Confining the equilibrium size of ¹Ag in two electrons on four charges 3/4 (R × 3R/2 rectangle)

Two electrons move in the continuum around fixed point charges: X(1), X(2), X(3) and X(4) go round a rectangle, whose side X(1)–X(2) is R and whose side X(2)–X(3) is 3R/2. In atomic units Ĥ = h₁ + h₂ + 1/r₁₂ + C/R, with h = −∇²/2 − (3/4)/r_X(1) − (3/4)/r_X(2) − (3/4)/r_X(3) − (3/4)/r_X(4). Here C/R is the centres' exact repulsion, so C is 2·(9/16)/1 + 2·(9/16)/1.5 + 2·(9/16)/1.803 ≈ 2.499. The point group is D2h, with X(1) at (−0.75, −0.50, 0)R, X(2) at (−0.75, 0.50, 0)R, X(3) at (0.75, 0.50, 0)R and X(4) at (0.75, −0.50, 0)R. E(R) is the lowest level in ¹Ag (totally symmetric). Where is its minimum, with the shape held fixed?

Bounds are rounded outwards (lower ones down, upper ones up), C is rounded down in the bound for small R, and each chord's constant term comes from its rounded slope. Gaps and percentages come from the printed numbers, and the gaps are rounded up.

At each size, h is replaced by certified lower bounds on its levels, and 1/r₁₂ by the smaller (Q r₁₂ Q)⁻¹ on a set Q of orbital pairs. That is Bazley's lower bound on E, and it also gives a ρ below the next level. A normalized ψ of K correlated Gaussians gives the upper bound λ, with residual r = (Ĥ − λ)ψ. For a shift c that makes Ĥ + c positive, (Ĥ − E)(Ĥ − ρ)/(Ĥ + c) ≥ 0. This weighted form of Temple's inequality puts E within the gap μ(ρ + c)/(ρ − λ) of λ, for a certified μ ≥ ⟨r|(Ĥ + c)⁻¹|r⟩, rounded up far enough to cover the rounding of λ. An uncertified scan with a small basis locates the well and guides the choice of sizes. At R = 1.6, where ρ = −0.272 and c = 2.599:

K | λ | weighted gap
8 | −0.8668 | 0.00530·2.327/0.5948 ≤ 0.0208
16 | −0.86896 | 0.000977·2.327/0.59696 ≤ 0.00381
32 | −0.869290 | 0.000174·2.327/0.597290 ≤ 0.000678
64 | −0.8693509 | 1.56×10⁻⁵·2.327/0.5973509 ≤ 0.0000608
128 | −0.86935612 | 1.93×10⁻⁶·2.327/0.59735612 ≤ 0.00000752
256 | −0.869356757 | 2.13×10⁻⁷·2.327/0.597356757 ≤ 0.000000830

The well's lowest upper bound is U = −0.869356757, at R = 1.6. Other sizes, each with its own c, can do with fewer Gaussians where they lie well above that:

R | Bazley | ρ | K | λ | weighted gap | best lower bound L | seconds
0.8 | −0.5839 | 0.472 | 8 | −0.5489 | 0.00411·3.849/1.0209 ≤ 0.0155 | −0.5644 | 5.2
1.33 | −0.8720 | −0.165 | 32 | −0.854278 | 0.000150·2.657/0.689278 ≤ 0.000579 | −0.854857 | 7.4
1.525 | −0.8827 | −0.253 | 64 | −0.8685433 | 1.59×10⁻⁵·2.389/0.6155433 ≤ 0.0000618 | −0.8686051 | 11
1.577 | −0.8829 | −0.274 | 256 | −0.86931360 | 2.87×10⁻⁷·2.342/0.59531360 ≤ 0.00000113 | −0.86931473 | 110
1.588 | −0.8830 | −0.268 | 256 | −0.86935524 | 2.62×10⁻⁷·2.339/0.60135524 ≤ 0.00000102 | −0.86935626 | 110
1.6 | −0.8825 | −0.272 | 256 | −0.869356757 | 2.13×10⁻⁷·2.327/0.597356757 ≤ 0.000000830 | −0.869357587 | 110
1.601 | −0.8826 | −0.273 | 256 | −0.869354865 | 2.22×10⁻⁷·2.327/0.596354865 ≤ 0.000000867 | −0.869355732 | 110
1.614 | −0.8826 | −0.277 | 256 | −0.869302944 | 2.38×10⁻⁷·2.315/0.592302944 ≤ 0.000000931 | −0.869303875 | 100
1.67 | −0.8809 | −0.296 | 64 | −0.8685361 | 1.57×10⁻⁵·2.268/0.5725361 ≤ 0.0000622 | −0.8685983 | 11
1.9 | −0.8669 | −0.387 | 32 | −0.858726 | 0.000179·1.828/0.471726 ≤ 0.000694 | −0.859420 | 7.5
2.9 | −0.7861 | −0.548 | 8 | −0.7805 | 0.00631·1.461/0.2325 ≤ 0.0397 | −0.7861 | 5.0
6 | −0.6411 | −0.563 | 8 | −0.6386 | 0.00321·1.591/0.0756 ≤ 0.0676 | −0.6411 | 5.5
13 | −0.5845 | −0.577 | 8 | −0.5755 | no bound | −0.5845 | 13

Scaling lengths by R turns R²Ĥ into a kinetic energy plus R times a fixed potential, so R²E is concave and lies above its chords. Between sizes a and b, R²(E − U) is therefore at least its own chord less |U|(R − a)(b − R). Give each size with L > U the reach w = R√((L − U)/|U|), rounded down. By Cauchy–Schwarz, E stays above U between two sizes whose reaches add up to more than the step between them:

R | L − U | w | w + next w, against the step
0.8 | 0.304956757 | 0.473 | 0.644 > 0.53
1.33 | 0.014499757 | 0.171 | 0.2158 > 0.195
1.525 | 0.000751657 | 0.0448 | 0.0557 > 0.052
1.577 | 0.000042027 | 0.0109 | 0.0121 > 0.011
1.588 | 0.000000497 | 0.0012 | —
1.6 | −0.000000830 | no reach | —
1.601 | 0.000001025 | 0.00173 | 0.01423 > 0.013
1.614 | 0.000052882 | 0.0125 | 0.0618 > 0.056
1.67 | 0.000758457 | 0.0493 | 0.2523 > 0.23
1.9 | 0.009936757 | 0.203 | 1.1 > 1
2.9 | 0.083256757 | 0.897 | 3.967 > 3.1
6 | 0.228256757 | 3.07 | 10.51 > 7
13 | 0.284856757 | 7.44 | —

For small R, uniting the centres and dropping the electrons' repulsion (1s², charge 3) gives E ≥ −9 + 2.499/R, which is at least −0.67 up to R = 0.3. Its reach there is 0.143, and 0.616 > 0.5 joins it to R = 0.8. For large R, the lowest level of h is above −0.4101 at R = 13 and never falls on stretching (Lieb and Simon), so from there on E ≥ −0.8202 > U. Over all R, then, E is lowest between R = 1.588 and 1.601 (±0.41%). The chords there, rounded down to R²E ≥ 2.209309938 − 2.771790851R and 2.219338815 − 2.778058899R, keep E above −0.86936926 and −0.86935759, so that minimum is in [−0.86936926, −0.869356757]. The minimum is between 0.306856757 and 0.30686926 below separated centres with one 1s electron on a charge 3/4 and one 1s electron on another charge 3/4 (−9/32 − 9/32 = −0.5625), a depth known to ±0.0020%. Other ways of breaking up, or of changing shape, may lie lower. Bazley's bounds alone first exceed U at R = 0.8 and 1.9, going outwards.